Cutting a C₂₂H₁₂ hydrocarbon with two pentagons and four hexagons into fragments: lower bounds in the extended Hubbard model

The molecule is C₂₂H₁₂, with the SMILES C1=CC2=CC3=C4C=CC5=CC=CC6=CC=C(C3=CC2=C1)C4=C56. Its 22 carbons, numbered in that order, have one π orbital each, and the 27 bonds are 1–2–…–20, 21–22, 1–20, 3–19, 5–17, 6–21, 9–22, 13–22 and 16–21. The Hamiltonian is H = −t Σ hᵢⱼ + U Σ nᵢ↑nᵢ↓ + V Σ (nᵢ − 1)(nⱼ − 1), where hᵢⱼ = Σσ (c†ᵢσ cⱼσ + h.c.) hops along a bond. Here t = 1, U = 6 and V = 1 on the bonds, so energies are in units of t.

We bound E₀, the lowest energy of this finite lattice model with 22 π electrons, using interacting pieces of at most six atoms.

Bounds are rounded outwards (lower ones down, upper ones up). Gaps and percentages come from the printed numbers.

From above, the best determinant found, which breaks spin symmetry with |n↑ − n↓| up to 0.85, gives −9.504 and a matrix-product state of bond dimension 300 gives E₀ ≤ −11.999, with a hopping energy of −21.5. For a lower bound, put xᵢ = nᵢ − 1 and qᵢ = xᵢ²/2. Since Σxᵢ = 0, the on-site terms equal 6Σqᵢ, and any multiple μΣxᵢ can be subtracted. If H is cut into pieces, E₀ is at least the sum of their lowest eigenvalues, each taken over all electron numbers N and spins S (Anderson's bound).

Start with the bonds. Each term is shared equally among those of the 27 pieces that contain it. Here μ = 0. Like pieces share a row.

piece | how many | N, S | energy ≥
−h₁₂ + 3(q₁ + q₂) + x₁x₂ | 6 | 2, 0 | −1.2361
−h₂₃ + 3q₂ + 2q₃ + x₂x₃ | 12 | 2, 0 | −1.3861
−h₃,₁₉ + 2(q₃ + q₁₉) + x₃x₁₉ | 9 | 2, 0 | −1.5616

So E₀ ≥ −6×1.2361 − 12×1.3861 − 9×1.5616 = −38.1042. The pieces' ground states disagree: ⟨q₃⟩ is 0.162 in {2, 3} but 0.189 in {3, 19} (the symmetry-averaged trial state has 0.095). Moving a little of a term to the piece where it contributes the higher energy raises the sum.

The next table tunes the shares, then adds a free-electron piece that spans the whole graph (its minimum is −Σ|one-electron levels|), and then lets overlapping pieces trade terms Sᵢ·Sⱼ, xᵢxⱼ and longer hops that cancel in the sum. Each entry has its own tuned μ.

pieces | how many | atoms in each | equal | tuned | free piece | trades | gap/hopping energy | seconds
bonds | 27 | 2 | −38.11 | −37.92 | −26.57 | −26.57 | 68% | 2.4
stars (an atom and its neighbours) | 22 | 3–4 | −20.23 | −15.99 | −15.99 | −15.84 | 18% | 6.0
connected triples | 42 | 3 | −23.28 | −19.86 | −19.45 | −19.29 | 34% | 12
pentagons and hexagons | 6 | 5–6 | −17.14 | −16.65 | −16.62 | −16.50 | 21% | 15
connected sets of four | 76 | 4 | −22.63 | −15.59 | −15.59 | −14.85 | 13% | 68
bonds with all their neighbours | 27 | 4–6 | −19.37 | −14.85 | −14.85 | −14.05 | 9.5% | 88

For the bonds with all their neighbours, the three steps remove 61%, 0% and 11% of the equal shares' gap. The stars end above the pentagons and hexagons, although the latter have up to six atoms.

Here is a whole certificate on the pentagons and hexagons, with the shares from the column “tuned” rounded. Here μ = −0.1. Copies are images under the twofold symmetry of H. A piece's slack is its mean in the symmetry-averaged trial state less its bound.

piece | copies | N, S | energy ≥ | slack
−(h₁₂ + h₁,₂₀ + h₂₃ + h₁₉,₂₀) − 0.9h₃,₁₉ + 6(q₁ + q₂ + q₂₀) + 3.5(q₃ + q₁₉) + 0.1(x₁ + x₂ + x₂₀) + x₁x₂ + x₁x₂₀ + x₂x₃ + x₁₉x₂₀ − 0.4x₃x₁₉ | 1 | 5, 1/2 | −2.475 | 0.549
−(h₃₄ + h₄₅ + h₁₇,₁₈ + h₁₈,₁₉) − 0.1(h₃,₁₉ + h₅,₁₇) + 2.5(q₃ + q₁₉) + 6(q₄ + q₁₈) + 1.5(q₅ + q₁₇) + 0.1(x₃ + x₄ + x₅ + x₁₇ + x₁₈ + x₁₉) + x₃x₄ + x₄x₅ + x₁₇x₁₈ + x₁₈x₁₉ + 1.4x₃x₁₉ + 0.6x₅x₁₇ | 1 | 6, 0 | −3.120 | 0.748
−(h₅₆ + h₁₆,₁₇) − 0.9h₅,₁₇ − 0.7(h₆,₂₁ + h₁₆,₂₁) + 4.5(q₅ + q₁₇) + 3.7(q₆ + q₁₆) + 0.6q₂₁ + 0.1(x₆ + x₁₆) − 0.1x₂₁ + x₅x₆ + x₁₆x₁₇ + 0.4x₅x₁₇ | 1 | 5, 1/2 | −2.652 | 1.251
−(h₆₇ + h₇₈ + h₈₉) − 0.3h₆,₂₁ − 0.8h₉,₂₂ − 0.5h₂₁,₂₂ + 2.3q₆ + 6(q₇ + q₈) + 3.3q₉ + 2.7q₂₁ + 2.9q₂₂ + 0.1(x₇ + x₈ + x₉ + x₂₁) + x₆x₇ + x₆x₂₁ + x₇x₈ + x₈x₉ + 0.5(x₉x₂₂ + x₂₁x₂₂) | 2 | 6, 0 | −2.887 | 0.797
−(h₉,₁₀ + h₁₀,₁₁ + h₁₁,₁₂ + h₁₂,₁₃) − 0.2(h₉,₂₂ + h₁₃,₂₂) + 2.7(q₉ + q₁₃) + 6(q₁₀ + q₁₁ + q₁₂) + 0.2q₂₂ + 0.1(x₁₀ + x₁₁ + x₁₂ + x₂₂) + x₉x₁₀ + x₁₀x₁₁ + x₁₁x₁₂ + x₁₂x₁₃ + 0.5(x₉x₂₂ + x₁₃x₂₂) | 1 | 6, 0 | −2.646 | 0.524

So E₀ ≥ −2.475 − 3.120 − 2.652 − 2×2.887 − 2.646 = −16.667. The slacks of all copies add up to 4.666, which is this certificate's gap up to rounding, and 34% of that lies in the piece on {6, 7, 8, 9, 21, 22} and its image. The best entry in the table of all the cuts gives −14.05 ≤ E₀ ≤ −11.999.